Eight protons and eleven neutrons in the 0h11/2 shell with a schematic force: bounds on the lowest I = 29/2, T = 3/2 level

Eight protons and eleven neutrons occupy one j = 11/2 orbit, a finite basis of 24 states. In MeV,
H = 2 n₀ − 3 n₂ − n₃ + 2 n₄ + 2 n₅ − 3 n₆ + 3 n₇ + 3 n₈ − 3 n₉ + 2 n₁₀,
where n_J counts the pairs of angular momentum J = 0, …, 11 (isospin 1 for even J, 0 for odd). Bound E, the lowest of the ten levels with total spin I = 29/2 and isospin T = 3/2.

Bounds are rounded outwards (lower ones down, upper ones up), and the certificate's collected terms down. Gaps and percentages come from the printed numbers.

⟨H⟩ depends only on the mean n_J ≥ 0, so minimizing it under any conditions that every state obeys bounds E from below. There are 19·18/2 = 171 pairs, so E ≥ 171·(−3) = −513. Written as a sum over pairs, T² fixes Y = n₀ + n₂ + n₄ + n₆ + n₈ + n₁₀ at T(T + 1)/2 + 3·19·17/8 = 123. Likewise I² fixes X = 2 n₁ + 6 n₂ + 12 n₃ + 20 n₄ + 30 n₅ + 42 n₆ + 56 n₇ + 72 n₈ + 90 n₉ + 110 n₁₀ + 132 n₁₁ at I(I + 1) + 19·17·j(j + 1) = 899/4 + 46189/4 = 11772. These sum rules give −349.15, at n₆ ≈ 119.03, n₁₀ = 135/34 and n₁₁ = 48.

The square of the rank-k multipole operator (k = 2, …, 11) can't be negative. Recoupled into pairs, it is G_k = 19 + 2 Σ R_k(J) n_J ≥ 0, with R_k(J) = −12(−1)^J{11/2 11/2 J; 11/2 11/2 k} (a 6j symbol). The isovector one (k ≥ 1) is G′_k = 57 + 2 (Σ_(J even) − 3 Σ_(J odd)) R_k(J) n_J ≥ 0. The five holes form pairs too. In a channel of w = 2J + 1 (singlet) or 3(2J + 1) (triplet) states, reordering the operators counts h_J = n_J + w(1 − 2·19/24) ≥ 0 of them, so n₀ ≥ 7/4, n₁ ≥ 7/4, n₂ ≥ 35/4, n₃ ≥ 49/12, n₄ ≥ 63/4, n₅ ≥ 77/12, n₆ ≥ 91/4, n₇ ≥ 35/4, n₈ ≥ 119/4, n₉ ≥ 133/12, n₁₀ ≥ 147/4 and n₁₁ ≥ 161/12. The SO(5) quasi-spin Casimir gives n₀ = [(19 − v)(11 − v)/4 + t(t + 1) − 15/4]/12 at seniority v and reduced isospin t. State counting allows (v, t) = (3, 1/2) and (5, 3/2), with n₀ = 29/12 and 7/4, so n₀ ≤ 29/12.

Of these 34 inequalities the minimum violates 20. Each step imposes the violated one that raises the bound most. Only the closest runners-up are named, and bounds come from the unrounded minima.
1. G′₅ = 57 − (14586 n₀ − 25398 n₁ − 102 n₂ + 17850 n₃ − 5695 n₄ + 921 n₅ + 4953 n₆ − 12807 n₇ − 2445 n₈ + 16875 n₉ + 4851 n₁₀ + 3267 n₁₁)/7293 is −48.0 there. Imposing G′₅ ≥ 0 gives E ≥ −233.25, at n₁ ≈ 12.13, n₆ ≈ 95.85, n₁₀ ≈ 27.15 and n₁₁ ≈ 35.87. In its place, n₈ ≥ 119/4 would give −234.97, G₅ (which was −57) would give −243.15 and n₄ ≥ 63/4 would give −244.92.
2. G₈ = 19 + (92378 n₀ − 646 n₁ − 47158 n₂ + 4522 n₃ + 36499 n₄ − 15485 n₅ − 25365 n₆ + 36411 n₇ − 22287 n₈ + 7681 n₉ − 1463 n₁₀ + 121 n₁₁)/46189 is −34.6 there. Imposing G₈ ≥ 0 gives E ≥ −140.40, at n₁ ≈ 0.968, n₄ ≈ 30.15, n₆ ≈ 77.28, n₁₀ ≈ 15.57 and n₁₁ ≈ 47.03. In its place, G₅ (which was −73) would give −141.82, G′₂ (which was −192) would give −153.11 and n₅ ≥ 77/12 would give −177.60.
3. Imposing n₈ ≥ 119/4 gives E ≥ −46.45, at n₀ ≈ 7.74, n₄ ≈ 19.22, n₆ ≈ 64.44, n₈ = 119/4, n₁₀ ≈ 1.85 and n₁₁ = 48. In its place, G′₄ (which was −53) would give −67.19.
4. Imposing n₅ ≥ 77/12 gives E ≥ 2.74, at n₀ ≈ 7.61, n₄ ≈ 17.60, n₅ = 77/12, n₆ ≈ 57.17, n₈ = 119/4, n₁₀ ≈ 10.87 and n₁₁ = 499/12. In its place, G₉ (which was −54) would give −0.34.
5. G₉ = 19 − (646646 n₀ − 167314 n₁ − 260338 n₂ + 253878 n₃ + 35853 n₄ − 249375 n₅ + 250705 n₆ − 144179 n₇ + 53767 n₈ − 12973 n₉ + 1859 n₁₀ − 121 n₁₁)/323323 is −43 there. Imposing G₉ ≥ 0 gives E ≥ 35.52, at n₂ ≈ 9.40, n₄ ≈ 27.87, n₅ = 77/12, n₆ ≈ 30.99, n₈ = 119/4, n₉ ≈ 17.02, n₁₀ ≈ 24.98 and n₁₁ ≈ 24.56. In its place, n₁₀ ≥ 147/4 would give 31.09.
6. Imposing n₃ ≥ 49/12 gives E ≥ 61.56, at n₂ ≈ 10.00, n₃ = 49/12, n₄ ≈ 26.81, n₅ = 77/12, n₆ ≈ 27.34, n₈ = 119/4, n₉ ≈ 12.07, n₁₀ ≈ 29.10 and n₁₁ ≈ 25.43. In its place, G′₆ (which was −18) would give 48.67.
7. Imposing n₇ ≥ 35/4 gives E ≥ 71.30, at n₂ ≈ 7.75, n₃ = 49/12, n₄ ≈ 17.79, n₅ = 77/12, n₆ ≈ 31.40, n₇ = 35/4, n₈ = 119/4, n₉ ≈ 14.57, n₁₀ ≈ 36.31 and n₁₁ ≈ 14.18. In its place, G₁₀ (which was −9.9) would give 69.13.
8. Imposing n₀ ≥ 7/4 gives E ≥ 75.96, at n₀ = 7/4, n₂ ≈ 10.05, n₃ = 49/12, n₄ ≈ 15.46, n₅ = 77/12, n₆ ≈ 29.49, n₇ = 35/4, n₈ = 119/4, n₉ ≈ 12.36, n₁₀ ≈ 36.50 and n₁₁ ≈ 16.39. In its place, G₂ (which was −8.4) would give 74.83.
9. Imposing n₄ ≥ 63/4 gives E ≥ 77.41, at n₀ = 7/4, n₂ ≈ 9.88, n₃ = 49/12, n₄ = 63/4, n₅ = 77/12, n₆ ≈ 29.28, n₇ = 35/4, n₈ = 119/4, n₉ ≈ 12.52, n₁₀ ≈ 36.60 and n₁₁ ≈ 16.23. In its place, n₁ ≥ 7/4 would give 76.92.
10. Imposing n₁ ≥ 7/4 gives E ≥ 87.83, at n₀ = 7/4, n₁ = 7/4, n₂ ≈ 7.40, n₃ = 49/12, n₄ = 63/4, n₅ = 77/12, n₆ ≈ 27.99, n₇ = 35/4, n₈ = 119/4, n₉ ≈ 15.32, n₁₀ ≈ 40.36 and n₁₁ ≈ 11.68. In its place, G′₁ (which was −19) would give 82.63.
11. Imposing n₂ ≥ 35/4 gives E ≥ 90.94, at n₀ = 7/4, n₁ = 7/4, n₂ = 35/4, n₃ = 49/12, n₄ = 63/4, n₅ = 77/12, n₆ ≈ 29.14, n₇ = 35/4, n₈ = 119/4, n₉ ≈ 10.12, n₁₀ ≈ 37.86 and n₁₁ ≈ 16.88. In its place, G₂ (which was −5.7) would give 89.27.
12. G′₁ = 57 − (286 n₀ − 834 n₁ + 262 n₂ − 714 n₃ + 206 n₄ − 498 n₅ + 118 n₆ − 186 n₇ − 2 n₈ + 222 n₉ − 154 n₁₀ + 726 n₁₁)/143 is −5.2 there. Imposing G′₁ ≥ 0 gives E ≥ 91.04, at n₀ = 7/4, n₁ = 7/4, n₂ = 35/4, n₃ = 49/12, n₄ = 63/4, n₅ = 77/12, n₆ ≈ 28.46, n₇ = 35/4, n₈ = 119/4, n₉ = 359/32, n₁₀ ≈ 38.54 and n₁₁ = 505/32. In its place, n₉ ≥ 133/12 would give 91.02.
Now all 34 hold, and G′₅, G₈ and G₉ are no longer tight. For a certificate, subtract the conditions with rounded multipliers, collect terms, and give all 171 pairs the lowest coefficient:
H ≥ H − 3.7941 h₈ − 9.2857 h₅ − 7.5714 h₃ − 8.4286 h₇ − 8.0882 h₀ − 6.6176 h₄ − 9.2857 h₁ − 2.6471 h₂ − 0.018776 G′₁ − 3.4905 (Y − 123) − 0.073004 (X − 11772)
≥ 1722.58252 − 9.54115 n₀ − 9.54122 n₁ − 9.54123 n₂ − 9.54120 n₃ − 9.54114 n₄ − 9.54121 n₅ − 9.54118 n₆ − 9.54125 n₇ − 9.54116 n₈ − 9.54122 n₉ − 9.54117 n₁₀ − 9.54121 n₁₁
≥ 1722.58252 − 171·9.54125 ≥ 91.02. The unrounded certificate, which isn't printed, proves the stronger 91.04.
Leaving out one group at a time, the linear program falls to 54.17 without the hole pairs and to 91.02 without the G′_k, and can spare seniority, the even-rank G_k or the odd-rank G_k.

Trial states in this sector bound E from above. One of greatest G₂, with n_J ≈ 1.91, 1.86, 9.91, 4.38, 16.64, 6.51, 23.72, 8.76, 30.77, 11.35, 40.05, 15.14, gives E ≤ 109.53. The best I = 29/2, T = 3/2 vector in 38 determinants (60 ms), with n_J ≈ 1.75, 1.78, 9.23, 4.09, 16.20, 6.51, 25.14, 8.96, 31.00, 12.58, 39.69, 14.07, gives E ≤ 103.25. The best vector's excess of 12.23 MeV over 91.02 comes from the certificate's terms (multiplier times value in the unrounded state), led by 3.7941·1.25 for h₈ (39%), 6.6176·0.447 for h₄ (24%), 8.4286·0.214 for h₇ (15%), 2.6471·0.481 for h₂ (10%) and 9.2857·0.0960 for h₅ (7%).

For O of the form a†a†a† (T1) or a†a†a (T2), the three-body terms of O†O + OO† ≥ 0 cancel, which leaves 61 matrix conditions on the n_J, of size ≤ 12. Step 12 violates ten, above all T2 at rank 7/2 and isospin 1/2. With all 61, a minimum (uncertified) has n_J ≈ 1.75, 1.75, 9.23, 4.08, 15.75, 6.42, 27.04, 8.75, 29.75, 12.33, 39.48, 14.67.
conditions | E ≥ | gap | time
sum rules | −349.15 | 5291% | <1 ms
linear program | 91.04 | 143% | 8 ms
+ T1 | 91.04 | 143% | 40 ms
+ T2 | 92.41 | 127% | 0.1 s
Gaps to the upper bound are shares of the 8.55 MeV of binding below 111.80, the mean energy of all T = 3/2 states. So 92.41 ≤ E ≤ 103.25 MeV, with the lower bound from the T2 row, whose own certificate isn't printed.

For 19 nucleons and I = 29/2, each isospin has its own value of Y, and so its own two lower bounds and upper bound:
T | levels | linear program | + T1, T2 | E ≤
1/2 | 18 | 85.80 | 87.46 | 100.32
3/2 | 10 | 91.04 | 92.41 | 103.25
5/2 | 1 | 106.55 | 110.44 | 117.56
The best trial state has T = 1/2, but these figures don't exclude T = 3/2 as the lowest.